Ground-state bootstrap of a circuit of four Josephson junctions on three islands

Superconducting islands 1, 2 and 3 and the ground, 0, are joined by the junctions 1–0, 1–2, 1–3 and 2–3 (flux phase π). A junction of the default area, 1, has capacitance C and Josephson energy 3, in units of e²/2C. A further capacitance 2C joins 2–0. H = 4nᵀc⁻¹n + V, where c is the capacitance matrix in units of C, nⱼ = −i ∂/∂φⱼ counts Cooper pairs, with no cut-off, and
  V = −3 cos φ₁ − 3 cos(φ₁ − φ₃) − 3 cos(φ₁ − φ₂) + 3 cos(φ₂ − φ₃).
Bound the ground energy E₀ on both sides.

Bounds, including derived ones, are rounded outwards (lower ones down, upper ones up). Gaps and growth factors come from the printed numbers.

Here c = [3, −1, −1; −1, 4, −1; −1, −1, 2], so the charging energy is (28n₁² + 24n₁n₂ + 40n₁n₃ + 20n₂² + 32n₂n₃ + 44n₃²)/13. The ground state is invariant under (φ₁, φ₂, φ₃) → (−φ₁, −φ₂, −φ₃). For an angle θ, write i[H, θ] = 2κm with [θ, m] = i, and V′ = i[m, V]. The stationarity of m sin tθ is the recursion 2κt⟨m cos tθ m⟩ = ⟨V′ sin tθ⟩ − ½κt³⟨cos tθ⟩. For instance, at t = 1:
  θ = φ₁: κ = 28/13, m = (7n₁ + 3n₂ + 5n₃)/7, V′ = (21 sin φ₁ + 6 sin(φ₁ − φ₃) + 12 sin(φ₁ − φ₂) + 6 sin(φ₂ − φ₃))/7
    ⟨m cos θ m⟩ = (273 − 196⟨cos φ₁⟩ + 156⟨cos φ₂⟩ + 78⟨cos φ₃⟩ − 273⟨cos 2φ₁⟩ − 78⟨cos(2φ₁ − φ₃)⟩ − 156⟨cos(2φ₁ − φ₂)⟩ − 78⟨cos(φ₁ + φ₂ − φ₃)⟩ + 78⟨cos(φ₁ − φ₂ + φ₃)⟩)/784
  θ = φ₁ − φ₃: κ = 32/13, m = 0.25n₁ − 0.125n₂ − 0.75n₃, V′ = 0.75 sin φ₁ + 3 sin(φ₁ − φ₃) + 1.125 sin(φ₁ − φ₂) − 1.875 sin(φ₂ − φ₃)
    ⟨m cos θ m⟩ = (312 + 78⟨cos φ₃⟩ − 256⟨cos(φ₁ − φ₃)⟩ − 195⟨cos(φ₁ − φ₂)⟩ + 117⟨cos(φ₂ − φ₃)⟩ − 78⟨cos(2φ₁ − φ₃)⟩ − 312⟨cos(2φ₁ − 2φ₃)⟩ − 117⟨cos(2φ₁ − φ₂ − φ₃)⟩ + 195⟨cos(φ₁ + φ₂ − 2φ₃)⟩)/1024

For a real periodic F, H is the local energy ε = (H exp F)/exp F plus a positive form in the operators ∂ⱼ − ∂ⱼF. Take
  F = 0.6 cos φ₁ + 0.5 cos(φ₁ − φ₃) + 0.6 cos(φ₁ − φ₂) − 0.5 cos(φ₂ − φ₃)
  ∂₁F = −0.6 sin φ₁ − 0.5 sin(φ₁ − φ₃) − 0.6 sin(φ₁ − φ₂)
  ∂₂F = 0.6 sin(φ₁ − φ₂) + 0.5 sin(φ₂ − φ₃)
  ∂₃F = 0.5 sin(φ₁ − φ₃) − 0.5 sin(φ₂ − φ₃)
  ε = (−434 − 555 cos φ₁ − 144 cos φ₂ − 60 cos φ₃ + 126 cos 2φ₁ − 485 cos(φ₁ − φ₃) − 490 cos(φ₁ − φ₂) + 485 cos(φ₂ − φ₃) + 60 cos(2φ₁ − φ₃) + 144 cos(2φ₁ − φ₂) + 60 cos(φ₁ + φ₂ − φ₃) − 60 cos(φ₁ − φ₂ + φ₃) + 100 cos(2φ₁ − 2φ₃) + 90 cos(2φ₁ − φ₂ − φ₃) + 108 cos(2φ₁ − 2φ₂) − 125 cos(φ₁ + φ₂ − 2φ₃) − 90 cos(φ₁ − 2φ₂ + φ₃) + 100 cos(2φ₂ − 2φ₃))/325
A sum of squares proves ε ≥ −4.52, so E₀ ≥ −4.52.

At level L, an operator O combines products of up to L of V's exponentials, and of up to L − 1 with one nⱼ. Every state has ⟨O†O⟩ ≥ 0, and the ground state is stationary and has ⟨O†[H, O]⟩ ≥ 0 too. The least and greatest ⟨H⟩ that they allow bound E₀, by exactly checked semidefinite duals. The gap is from the lower bound to the best trial energy, relative to the energy gained from V, −E₀ ≈ 3.59.

L | operators | lower, from ⟨O†O⟩ alone | lower | upper | gap | seconds
1 | 12 | −4.37 | −4.04 | none | 0.13 | 0.09
2 | 62 | −3.649 | −3.608 | −1.95 | 0.0053 | 5

Trial states give E₀ ≤ −2.38 (a product state) and E₀ ≤ −3.589 (all |nⱼ| ≤ 9). With constraints left out at level 2:

restriction | lower | distance from the best trial energy grows by
⟨O†[H, O]⟩ ≥ 0 only at level 1, stationarity kept | −3.647 | ×3.1
no product of two exponentials | −3.680 | ×4.8
no new operator uses φ₁ − φ₃ | −3.643 | ×2.8
no new operator uses φ₁ − φ₂ | −3.659 | ×3.7
no new operator uses φ₂ − φ₃ | −3.643 | ×2.8

The constraints bound other means too. The last two columns are uncertified.

mean of | certified at level 2, with ⟨H⟩ ≤ the trial energy | an optimum of ⟨O†O⟩ ≥ 0 at level 1 | product state
cos φ₁ | [0.678, 0.719] | 0.71 | 0.77
cos(φ₁ − φ₂) | [0.41, 0.55] | 0.46 | 0.52
cos(φ₁ − φ₃) | [0.18, 0.32] | 0.34 | 0.064
cos(φ₂ − φ₃) | [−0.32, −0.18] | −0.34 | 0.056
n₁² | [0.497, 0.580] | 0.39 | 0.48
n₁n₂ | [−0.201, −0.125] | −0.090 | 0 within 10⁻⁴
n₃² | [0.137, 0.205] | 0.19 | 0.0034

O = 0.2 sin φ₁ + 0.6 sin(φ₁ − φ₃) − sin(φ₁ − φ₂) + 0.6 sin(φ₂ − φ₃) has zero mean, ⟨O[H, O]⟩ ≤ 2.052 and ⟨O²⟩ ≥ 1.564, so E₁ − E₀ ≤ 1.313 (diagonalization gives 0.873). With a flux phase of 0 on junction 2–3 instead, level 2 and a trial state put E₀ in [−6.363, −6.346], lower by at least 2.73. The harmonic approximation min V + ½Σω, with min V ≈ −7.5 and ω ≈ 1.95, 3.46, 4.17, gives −2.71, which is provably too high.